Making a bootstrap see the offset charge of a Cooper-pair box with Josephson energy −2 cos φ + 0.5 cos 3φ + cos 4φ

An island has H = 4(n − g)² + V in units of e²/2C, with V = −2 cos φ + 0.5 cos 3φ + cos 4φ and offset charge g = 0.5. The phase has period 2π, and n = −i d/dφ counts Cooper pairs, with no cut-off. Bound the ground energy E₀.

Bounds, including those on the charging energy, ε and the shift, are rounded outwards (lower ones down, upper ones up). Gaps and percentages come from the printed numbers.

The charging energy is 4n² − 4n + 1. With u = exp(iφ), n − g has the same commutators as n, so squares alone can't prove more than the ground energy at g = 0. But charges are integers, which makes P = n(n − 1) nonnegative.

Subtracting
  2.3n(n − 1)
leaves the charging energy 1.7n² − 1.7n + 1, which is at least 0.575 for all real n. Its offset can only raise the energy, so E₀ ≥ 0.575 + min ε, where ε is the local energy of any exp F under 1.7n² + V. Take
  F = 0.71 cos φ − 0.07 cos 3φ − 0.02 cos 4φ
  ∂F = −0.71 sin φ + 0.21 sin 3φ + 0.08 sin 4φ
  ε = −0.47141 − 0.82156 cos φ + 0.681955 cos 2φ − 0.47444 cos 3φ + 0.20253 cos 4φ − 0.09656 cos 5φ + 0.037485 cos 6φ + 0.02856 cos 7φ + 0.00544 cos 8φ
A sum of squares proves ε ≥ −0.99, so E₀ ≥ −0.415. On the charge states −1, 0, 1, 2,
  H = [9, −1, 0, 0.25; −1, 1, −1, 0; 0, −1, 1, −1; 0.25, 0, −1, 9],
and the vector (0.11, 1, 1, 0.11) gives E₀ ≤ −0.106.

Level L imposes ⟨O†O⟩ ≥ 0 on products of up to L of V's exponentials, or up to L − 1 and one charge, and ⟨O†PO⟩ ≥ 0 on products of up to L − 1. The duals are checked exactly. The gap is the distance to the best upper bound, relative to the shift E₀(g) − E₀(0) ≈ 0.345.

L | free moments | lower bound without P | with P | gap | seconds
1 | 13 | −0.71 | −0.53 | 1.2 | 0.02
2 | 38 | −0.4681 | −0.1283 | 0.014 | 0.1
3 | 62 | −0.46807753 | −0.12357535 | 2.9×10⁻⁸ | 0.5

A trial state with |n| ≤ 30 gives E₀ ≤ −0.12357534. At g = 0, the last bound without P and a similar trial state put E₀(0) in [−0.46807753, −0.46807752], so the shift lies in [0.34450217, 0.34450219]. At level 2 the heaviest term with P is about 2.7 O†PO, with O ≈ 1 − 0.1u − 0.1u⁻¹, rounded to tenths and without any smaller terms.

kept at level 2 (selected cases) | lower bound | part of the full gain
no P | −0.4681 | 0%
only ⟨P⟩ ≥ 0 | −0.2780 | 55.9%
everything | −0.1283 | 100%

The last optimum without P has ⟨n⟩ = g and ⟨n(n − 1)⟩ = −0.15, which no integer charge allows.

As the offset varies:

g | E₀, from level 2 and a trial state
0.1 | [−0.4458, −0.4423]
0.2 | [−0.3753, −0.3698]
0.3 | [−0.2730, −0.2665]
0.4 | [−0.1734, −0.1669]